N-representability conditions along a potential curve: starting from two C–C π bonds and one lone pair of fluoroacetylene

We compare three geometries.
A. Fluoroacetylene (C₂HF, SMILES C#CF, with its heavy atoms numbered from the left). It lies along z. Bond lengths in Å: C1–C2 1.19.
B. Fluoroacetylene, with its C1–C2 bond stretched from 1.19 to 1.65 Å. It lies along z.
C. Fluoroacetylene, with its C1–C2 bond stretched from 1.19 to 3.00 Å. It lies along z.

We keep 6 electrons in 5 atom-centred combinations of RHF/cc-pVDZ orbitals, and freeze the other 16. They are 1 = px(F), 2 = px(C1), 3 = px(C2), 4 = py(C1), 5 = py(C2).

H = Σ h_pq E_pq + ½ Σ (pq|rs)(E_pq E_rs − δ_qr E_ps), where E_pq = a_p†a_q + b_p†b_q, and a and b annihilate up and down electrons. Our bounds are for this finite model, defined by these rounded integrals, with h_pq = h_qp, (pq|rs) = (qp|rs) = (rs|pq) and all others zero. All energies are in millihartree. H leaves out the nuclear repulsion and the frozen electrons' energy, which change with the geometry, so only the gaps can be compared between geometries. Each integral is given at A/B/C.
h11 = −2690/−2622/−2328, h22 = −2038/−1846/−1738, h33 = −2384/−2178/−1663, h44 = −2055/−1868/−1746, h55 = −2361/−2157/−1669, h12 = 19/8/−6, h13 = −113/−116/−118, h23 = −160/−43/21, h45 = −159/−38/32
(11|11) = 929/931/932, (11|22) = 207/178/124, (11|33) = 365/356/358, (11|44) = 217/189/128, (11|55) = 368/362/387, (22|22) = 623/576/528, (22|33) = 363/291/173, (22|44) = 555/514/474, (22|55) = 352/284/170, (33|33) = 655/612/605, (33|44) = 352/286/173, (33|55) = 583/544/530, (44|44) = 614/566/524, (44|55) = 362/291/172, (55|55) = 648/601/577
(12|12) = 1/0/0, (13|13) = 4/4/4, (14|14) = 1/1/0, (15|15) = 2/2/4, (23|23) = 7/5/1, (24|24) = 32/29/26, (25|25) = 1/1/0, (34|34) = 1/1/0, (35|35) = 34/31/29, (45|45) = 7/5/2
(11|12) = 10/7/3, (11|13) = −10/−9/−12, (11|23) = −11/−11/−7, (11|45) = −21/−23/−19, (22|12) = 6/6/4, (22|13) = −8/−6/−3, (22|23) = −8/−13/−8, (22|45) = −5/−9/−4, (33|12) = −3/−2/0, (33|13) = −4/0/1, (33|23) = −8/−15/−15, (33|45) = −6/−12/−13, (44|12) = 5/6/3, (44|13) = −8/−6/−3, (44|23) = −8/−11/−7, (44|45) = −5/−10/−5, (55|12) = −2/−1/0, (55|13) = −4/−1/−1, (55|23) = −8/−13/−13, (55|45) = −6/−13/−15
(12|13) = −1/−1/0, (12|23) = −1/−1/0, (12|45) = −1/−1/0, (13|23) = −1/−1/0, (14|15) = −1/−1/−1, (15|35) = −1/−1/−1, (23|45) = 5/3/1, (24|34) = 0/−1/0, (24|35) = 5/3/1, (25|34) = 1/1/0, (25|35) = 0/−1/−1, (34|35) = 0/0/−1

We want one set of conditions that bounds the energy E of the lowest singlet well at all three geometries. Which are needed where? The variational 2-RDM (two-electron reduced density matrix) lower bound, or bootstrap, is a semidefinite program. Its unknowns are the one- and two-body moments (expectation values), and it minimizes ⟨H⟩ under conditions that the true state meets. The moments that it finds, the minimizer, need not be those of any state. They can be taken real, and averaged over spin rotations and the changes of orbitals' signs that leave H unchanged. We start with the sum rules ⟨N⟩ = 6, ⟨E_pq N⟩ = 6⟨E_pq⟩ and ⟨S²⟩ = 0, and with ⟨O†O⟩ ≥ 0 for every O that removes two electrons (the P condition), adds two (Q) or moves one (G). At each step we try further conditions, going on to larger ones, up to a limit, if none gains much. We shortlist them by their results, and from that list keep the cheapest that lowers the largest gap at least nine tenths as much as the best.

For orbital 1, say, α1 = a1†a1, β1 = b1†b1, α1′ = 1 − α1, n1 = E11, m1 = 2 − n1, q1 = n1 − 1, S1 is its spin, and z1 and s1 project on zero and single occupation. Numbers are computed in floating point unless they are called proved. Proved bounds are rounded outwards. Unproved energies and gains can be off by 1 in their last digit, as we round them so that they add up. Working uses the printed numbers, an expectation value given without working uses the unrounded moments, and a 0 may be a small number rounded.

The upper bounds come from trial states. Their main configurations are given as the number of electrons in each orbital, with their weights rounded down.
At A, the lowest singlet eigenvector is at −9101.810, with 21111 37.4%, 21120 11.7%, 22011 11.4%, 21102 9.2%, 20211 9.0%, 20220 6.2%.
At B, the lowest singlet eigenvector is at −8302.617, with 21111 48.9%, 21120 12.0%, 22011 10.9%, 21102 5.3%, 22002 5.0%, 20220 4.9%.
At C, the lowest singlet eigenvector is at −7229.575, with 22011 45.5%, 21120 38.5%, 12111 9.2%, 11220 2.7%, 21111 2.1%, 22020 0.76%.

Step 1. P, Q and G leave gaps of 1.888, 6.402 and 2.285.

We look at A. We show a few of the moments, rounded, in units of 10⁻⁴. We mostly pick ones that differ a lot from the trial state's, or that a test below depends on.
moment | meaning | trial state | minimizer
q2q5 | excess electrons in px(C1) times excess electrons in py(C2) | 1002 | 1060
S2·S4 | spin correlation of px(C1) and py(C1) | 236 | 277
S2·S5 | spin correlation of px(C1) and py(C2) | −257 | −303
S3·S4 | spin correlation of px(C2) and py(C1) | −248 | −293
S3·S5 | spin correlation of px(C2) and py(C2) | 228 | 268
E32E54 | electrons from px(C1) to px(C2) and from py(C1) to py(C2) | 7236 | 7033
E52E43 | electrons from px(C1) to py(C2) and from px(C2) to py(C1) | 239 | 180
Against the trial state, the minimizer changes the terms of H that move no electrons by −5.43. Among the others, it saves most on moving two electrons from px(C1) and py(C1) to px(C2) and py(C2) (−0.18), then two electrons from px(C1) and px(C2) to py(C1) and py(C2) (−0.07).

To find the numbered tests, we scan thousands of simple inequalities at the minimizer, and pick a few that it breaks, favouring short ones with a large estimated gain.

Erdahl's T2 condition is ⟨O†O + OO†⟩ ≥ 0 for any sum O of products of a creator followed by two annihilators. The three-body terms cancel.
(1) This tests the amplitude for moving an electron from px(F) to px(C2) with the T2 operators u = b2†a4a5, v = b2†a2a3 and w = b2†a1a2, writing (u,v) for ⟨u†v + vu†⟩.
(u,u) = ⟨β2′α4α5 + β2α4′α5′⟩ = ⟨¼ − ¼ q2q4 − ¼ q2q5 + ¼ q4q5 + ⅓ S2·S4 + ⅓ S2·S5 + ⅓ S4·S5⟩ = 2500 − ¼(−1059) − ¼(1060) + ¼(−3799) + ⅓(277) + ⅓(−303) + ⅓(−4625) ≈ −0.3, which is already impossible
(v,v) = ⟨α2β2′α3 + α2′β2α3′⟩ = ⟨½ s2 + ⅔ S2·S3⟩ = ½(6225) + ⅔(−4402) ≈ 178
(w,w) = ⟨α1α2β2′ + α1′α2′β2⟩ = ⟨½ s2 + ⅔ S1·S2⟩ = ½(6225) + ⅔(−241) ≈ 2952
(u,v) = ⟨a4†a5†a3a2⟩ = ⟨⅙ E42E53 − ⅙ E52E43⟩ = ⅙(130) − ⅙(180) ≈ −8.3
(u,w) = ⟨a4†a5†a2a1⟩ = ⟨⅙ E41E52 − ⅙ E51E42⟩ = ⅙(−36) − ⅙(−26) ≈ −1.7
(v,w) = ⟨−a3†a1α2 + a3†a1β2⟩ = ⟨⅙ E31 + ⅙ E31q2 + ⅓ E21E32⟩ = ⅙(2380) + ⅙(1002) + ⅓(−3748) ≈ −686
For O = 10u + 4v + w, (O,O) = 100(−0.3) + 16(178) + 2952 + 80(−8.3) + 20(−1.7) + 8(−686) = −416, which is impossible. The trial state gives 102.

We look at B.
moment | meaning | trial state | minimizer
s2 | px(C1) singly occupied | 7043 | 7185
s4 | py(C1) singly occupied | 6952 | 7090
q3q4 | excess electrons in px(C2) times excess electrons in py(C1) | 948 | 1068
S4·S5 | spin correlation of py(C1) and py(C2) | −5091 | −5198
E32E54 | electrons from px(C1) to px(C2) and from py(C1) to py(C2) | 5052 | 4135
Against the trial state, the minimizer changes the terms of H that move no electrons by −13.28. Among the others, it saves most on moving two electrons from px(C1) and py(C1) to px(C2) and py(C2) (−0.43).

(2) This tests the amplitude for moving two electrons from px(C1) and px(C2) to py(C1) and py(C2) with the T2 operators u = b3†a4a5, v = b1†a1a2 and w = b3†a2a3.
(u,u) = ⟨β3′α4α5 + β3α4′α5′⟩ = ⟨¼ − ¼ q3q4 − ¼ q3q5 + ¼ q4q5 + ⅓ S3·S4 + ⅓ S3·S5 + ⅓ S4·S5⟩ = 2500 − ¼(1068) − ¼(−1068) + ¼(−2910) + ⅓(−746) + ⅓(633) + ⅓(−5198) ≈ 2.2
(v,v) = ⟨α1β1′α2 + α1′β1α2′⟩ = ⟨½ m1 − z1 + ⅔ S1·S2⟩ = ½(702) − 2 + ⅔(−315) = 139
(w,w) = ⟨α2α3β3′ + α2′α3′β3⟩ = ⟨½ s3 + ⅔ S2·S3⟩ = ½(7023) + ⅔(−4953) = 209.5
(u,v) = 0
(u,w) = ⟨a4†a5†a3a2⟩ = ⟨⅙ E42E53 − ⅙ E52E43⟩ = ⅙(264) − ⅙(496) ≈ −39
(v,w) = ⟨a1†b3†b1a3⟩ = ⟨−⅔ S1·S3⟩ = −⅔(−201) = 134
For O = 2u − v + w, (O,O) = 4(2.2) + 139 + 209.5 − 4(0) + 4(−39) − 2(134) ≈ −67, which is impossible. The trial state gives 10.7.

T1 is like T2, but for products of three annihilators.
(3) This tests the amplitude for moving an electron from px(F) to px(C2) with the T1 operators u = a4b4a5, v = a2a3b4 and w = a1a2b4.
(u,u) = ⟨α4β4α5 + α4′β4′α5′⟩ = ⟨½ − ½ s4 + ½ q4q5⟩ = 0
(v,v) = ⟨α2α3β4 + α2′α3′β4′⟩ = ⟨¼ + ¼ q2q3 + ¼ q2q4 + ¼ q3q4 + ⅓ S2·S3 − ⅓ S2·S4 − ⅓ S3·S4⟩ = 241
(w,w) = ⟨α1α2β4 + α1′α2′β4′⟩ = ⟨¼ + ¼ q2 + ¼ q4 − ¼ m1q2 − ¼ m1q4 + ¼ q2q4 + ⅓ S1·S2 − ⅓ S1·S4 − ⅓ S2·S4⟩ = 2287
(u,v) = ⟨−a4†a5†a3a2⟩ = ⟨−⅙ E42E53 + ⅙ E52E43⟩ = 39
(u,w) = ⟨−a4†a5†a2a1⟩ = ⟨−⅙ E41E52 + ⅙ E51E42⟩ = 10
(v,w) = ⟨a3†a1 − a3†a1α2 − a3†a1β4⟩ = ⟨−⅙ E31q2 − ⅓ E31q4 + ⅙ E21E32 − ⅙ E41E34⟩ = −593
For O = 9u − 4v − w, (O,O) = 81(0) + 16(241) + 2287 − 72(39) − 18(10) + 8(−593) = −1589, which is impossible. The trial state gives 46.

We look at C.
moment | meaning | trial state | minimizer
s2 | px(C1) singly occupied | 4361 | 5029
q2q4 | excess electrons in px(C1) times excess electrons in py(C1) | 33 | −167
S2·S5 | spin correlation of px(C1) and py(C2) | −20 | −216
E32 | an electron from px(C1) to px(C2) | 2753 | 2950
E54 | an electron from py(C1) to py(C2) | 3077 | 3242
Against the trial state, the minimizer changes the terms of H that move no electrons by −5.21. Among the others, it saves most on moving an electron from py(C1) to py(C2) (−0.84), then an electron from px(C1) to px(C2) (−0.67).

(4) X = q2 + q4, the electrons in px(C1) and py(C1) less 2, takes integer values, so X² ≥ X.
⟨X⟩ = ⟨q2 + q4⟩ = 4959 + 4295 = 9254
⟨X²⟩ = ⟨2 − s2 − s4 + 2 q2q4⟩ = 20000 − 5029 − 5674 + 2(−167) = 8963
⟨½X(X − 1)⟩ = ½(8963) − ½(9254) = −145.5, which is impossible. The trial state gives 97.

T2′ extends T2 by letting each of its two squares add its own single annihilators, on any of the same orbitals, to O. Braces limit O to some orbitals. Three sets in braces give the orbitals for each of O's three factors. Doublet or quartet limits O to that spin. We can ask that a few orbitals have a positive reduced density matrix, with only the electron numbers and spins that the other orbitals can complete. Its higher moments are new unknowns, shared with any other condition on those orbitals.
A condition's cost is its number of Lagrange multipliers: one for an equation or inequality, and r(r + 1)/2 for each spin block with r rows, which makes 1000 for P, Q and G. Its gain is the rise in the bound when we add it and solve again.
To search for good orbitals for a type of condition, we estimate the gains of many choices at one geometry, solve with up to three of the most promising, and list the best at that geometry. Other candidates may just take the orbitals of a numbered test. In all we solve with 23 conditions, and list 14.
condition | cost | gain at A | gain at B | gain at C | largest gap
(2) alone | 1 | 0.055 | 0.213 | 0.000 | 6.189
(2) with any coefficients | 6 | 0.061 | 0.226 | 0.000 | 6.176
(3) with any coefficients | 6 | 0.061 | 0.268 | 0.000 | 6.134
(4) for every choice of orbitals | 10 | 0.003 | 0.003 | 0.395 | 6.399
density matrix of {2,4} | 15 | 0.000 | 0.000 | 0.387 | 6.402
T1 on {2,4,5} | 37 | 0.015 | 0.075 | 0.014 | 6.327
T1 on {3,4,5} | 37 | 0.014 | 0.067 | 0.014 | 6.335
quartet T2 on {2,4,5} | 45 | 0.032 | 0.162 | 0.008 | 6.240
T1 on {4}{2,4}{1,3,5} | 51 | 0.101 | 0.433 | 0.000 | 5.969
T2′ on {1,2} | 81 | 0.000 | 0.000 | 0.000 | 6.402
density matrix of {2,4,5} | 91 | 0.875 | 3.000 | 1.787 | 3.402
T2 on {2}†{2,4}{1,3,5} | 99 | 0.076 | 0.294 | 0.007 | 6.108
T1 on {2,3,4,5} | 220 | 0.297 | 1.781 | 0.015 | 4.621
quartet T2 on {2,3,4,5} | 300 | 0.310 | 1.788 | 0.010 | 4.614
We keep the density matrix of {2,4,5}, and the gaps become 1.013, 3.402 and 0.498.

Step 2. The largest gap is at B.
moment | meaning | trial state | minimizer
q3 | excess electrons in px(C2) | −268 | −337
s2 | px(C1) singly occupied | 7043 | 7175
q3q4 | excess electrons in px(C2) times excess electrons in py(C1) | 948 | 1029
q4q5 | excess electrons in py(C1) times excess electrons in py(C2) | −3015 | −3057
E53² | a pair from px(C2) to py(C2) | −253 | −377

(5) This tests the amplitude for moving a pair from px(C2) to py(C2) with the T1 operators u = a4a5b5, v = a2b2a4 and w = a3b3a4.
(u,u) = ⟨α4α5β5 + α4′α5′β5′⟩ = ⟨½ − ½ s5 + ½ q4q5⟩ = 5000 − ½(6915) + ½(−3057) = 14
(v,v) = ⟨α2β2α4 + α2′β2′α4′⟩ = ⟨½ − ½ s2 + ½ q2q4⟩ = 5000 − ½(7175) + ½(−1044) = 890.5
(w,w) = ⟨α3β3α4 + α3′β3′α4′⟩ = ⟨½ − ½ s3 + ½ q3q4⟩ = 5000 − ½(7021) + ½(1029) = 2004
(u,v) = ⟨a5†b5†b2a2⟩ = ⟨½ E52²⟩ = ½(−65) = −32.5
(u,w) = ⟨a5†b5†b3a3⟩ = ⟨½ E53²⟩ = ½(−377) = −188.5
(v,w) = ⟨a3†b3†b2a2⟩ = ⟨½ E32²⟩ = ½(1901) = 950.5
For O = 7u − v + w, (O,O) = 49(14) + 890.5 + 2004 − 14(−32.5) + 14(−188.5) − 2(950.5) = −504.5, which is impossible. The trial state gives 570.

(6) This tests the amplitude for moving a pair from px(C2) to py(C2) with the T2 operators u = b3†a4a5, v = b4†a3a5 and w = b5†a3a4.
(u,u) = ⟨β3′α4α5 + β3α4′α5′⟩ = ⟨¼ − ¼ q3q4 − ¼ q3q5 + ¼ q4q5 + ⅓ S3·S4 + ⅓ S3·S5 + ⅓ S4·S5⟩ = 14
(v,v) = ⟨α3β4′α5 + α3′β4α5′⟩ = ⟨¼ − ¼ q3q4 + ¼ q3q5 − ¼ q4q5 + ⅓ S3·S4 + ⅓ S3·S5 + ⅓ S4·S5⟩ = 1017
(w,w) = ⟨α3α4β5′ + α3′α4′β5⟩ = ⟨¼ + ¼ q3q4 − ¼ q3q5 − ¼ q4q5 + ⅓ S3·S4 + ⅓ S3·S5 + ⅓ S4·S5⟩ = 2057
(u,v) = ⟨−a4†b4†b3a3⟩ = ⟨−½ E43²⟩ = 31
(u,w) = ⟨a5†b5†b3a3⟩ = ⟨½ E53²⟩ = −188
(v,w) = ⟨−a5†b5†b4a4⟩ = ⟨−½ E54²⟩ = −1156
For O = 7u + v + w, (O,O) = 49(14) + 1017 + 2057 + 14(31) + 14(−188) + 2(−1156) = −750, which is impossible. The trial state gives 321.

We solve with 12 conditions, and list 6.
condition | cost | gain at A | gain at B | gain at C | largest gap
T1 on {3,4,5} | 37 | 0.000 | 0.032 | 0.000 | 3.370
quartet T2 on {3,4,5} | 45 | 0.024 | 0.128 | 0.000 | 3.274
T1 on {4}{2,3,5}{2,3,5} | 51 | 0.001 | 0.063 | 0.000 | 3.339
(6) for every choice of orbitals | 60 | 0.019 | 0.064 | 0.000 | 3.338
density matrix of {2,3,5} | 91 | 0.700 | 2.222 | 0.036 | 1.180
(5) for every choice of orbitals | 120 | 0.000 | 0.033 | 0.000 | 3.369
We keep the density matrix of {2,3,5}, and the gaps become 0.313, 1.180 and 0.462.

Step 3. The largest gap is at B.
moment | meaning | trial state | minimizer
q5 | excess electrons in py(C2) | −723 | −668
S1·S5 | spin correlation of px(F) and py(C2) | 29 | 11
E31 | an electron from px(F) to px(C2) | 2663 | 2701
E32q5 | an electron from px(C1) to px(C2), times excess electrons in py(C2) | −639 | −582
E42E34 | electrons from px(C1) to py(C1) and from py(C1) to px(C2) | −4180 | −4032

(7) This tests the amplitude for moving a pair from px(C2) to py(C2) with the T2 operators u = b3†a4a5, v = b2†a4a5 and w = b5†a3a4.
(u,u) = ⟨β3′α4α5 + β3α4′α5′⟩ = ⟨¼ − ¼ q3q4 − ¼ q3q5 + ¼ q4q5 + ⅓ S3·S4 + ⅓ S3·S5 + ⅓ S4·S5⟩ = 18
(v,v) = ⟨β2′α4α5 + β2α4′α5′⟩ = ⟨¼ − ¼ q2q4 − ¼ q2q5 + ¼ q4q5 + ⅓ S2·S4 + ⅓ S2·S5 + ⅓ S4·S5⟩ = 45
(w,w) = ⟨α3α4β5′ + α3′α4′β5⟩ = ⟨¼ + ¼ q3q4 − ¼ q3q5 − ¼ q4q5 + ⅓ S3·S4 + ⅓ S3·S5 + ⅓ S4·S5⟩ = 1996
(u,v) = ⟨b3†b2 − b3†b2α4 − b3†b2α5⟩ = ⟨−⅙ E32 − ⅓ E32q4 − ⅓ E32q5 − ⅙ E42E34 − ⅙ E52E35⟩ = −21
(u,w) = ⟨a5†b5†b3a3⟩ = ⟨½ E53²⟩ = −201
(v,w) = ⟨a5†b5†b2a3⟩ = ⟨½ E52E53⟩ = −25
For O = 10u + 4v + w, (O,O) = 100(18) + 16(45) + 1996 + 80(−21) + 20(−201) + 8(−25) = −1384, which is impossible. The trial state gives 1331. Mixing in 1384/2715 ≈ 51% of the trial state would repair it, so alone it can close at most that much of the gap.

We solve with 20 conditions, and list 8.
condition | cost | gain at A | gain at B | gain at C | largest gap
(7) alone | 1 | 0.000 | 0.052 | 0.000 | 1.128
T1 on {5}{2,3}{4,5} | 24 | 0.002 | 0.093 | 0.000 | 1.087
T1 on {1,2,3} | 37 | 0.000 | 0.000 | 0.000 | 1.180
quartet T2 on {3,4,5} | 45 | 0.016 | 0.131 | 0.000 | 1.049
T2′ on {1,2} | 81 | 0.000 | 0.000 | 0.000 | 1.180
T1 on {2,3,4,5} | 220 | 0.068 | 0.340 | 0.000 | 0.840
T2 on {4,5}†{4,5}{1,2,3} | 378 | 0.004 | 0.138 | 0.000 | 1.042
T2′ on {1,2,3,5}†{4}{3,5} | 387 | 0.000 | 0.073 | 0.000 | 1.107
We keep T1 on {2,3,4,5}, and the gaps become 0.245, 0.840 and 0.462.

Step 4. The largest gap is at B.
moment | meaning | trial state | minimizer
m1q4 | holes in px(F) times excess electrons in py(C1) | 8 | 39
S1·S5 | spin correlation of px(F) and py(C2) | 29 | 12
S3·S4 | spin correlation of px(C2) and py(C1) | −711 | −742
E31 | an electron from px(F) to px(C2) | 2663 | 2694
E53² | a pair from px(C2) to py(C2) | −253 | −317

We solve with 10 conditions, and list 4.
condition | cost | gain at A | gain at B | gain at C | largest gap
T2′ on {1,2} | 81 | 0.000 | 0.000 | 0.000 | 0.840
density matrix of {1,2,3} | 91 | 0.056 | 0.343 | 0.019 | 0.497
T2′ on {2,3}†{1,3}{1,2,3} | 274 | 0.002 | 0.027 | 0.000 | 0.813
T1 on {1,5}{2,3}{1,2,3,4,5} | 336 | 0.000 | 0.002 | 0.061 | 0.838
We keep the density matrix of {1,2,3}, and the gaps become 0.189, 0.497 and 0.443.

The non-parallelity error, the largest gap less the smallest, has gone from 4.514 to 0.308. For comparison, P, Q and G would leave 1.355, 4.176 and 2.173 with all of T1 at a cost of 875, or 0.509, 2.149 and 0.544 with all of T2′ at a cost of 10455.

For the conditions that we kept, the Lagrange multipliers write H as a constant plus terms with nonnegative expectation values (a sum-of-squares certificate, too long to print). Rounding them and the trial states, checking in exact arithmetic and rounding the result outwards proves −9101.999 ≤ E(A) ≤ −9101.810, −8303.114 ≤ E(B) ≤ −8302.616 and −7230.019 ≤ E(C) ≤ −7229.575.
Evaluating the certificate in the trial state shows where the remaining gap at B is, rounded so as to add up: 0.116 in P, 0.077 in Q, 0.110 in G, 0.062 in the density matrix of {2,4,5}, 0.077 in the density matrix of {2,3,5}, 0.032 in T1 on {2,3,4,5} and 0.023 in the density matrix of {1,2,3}.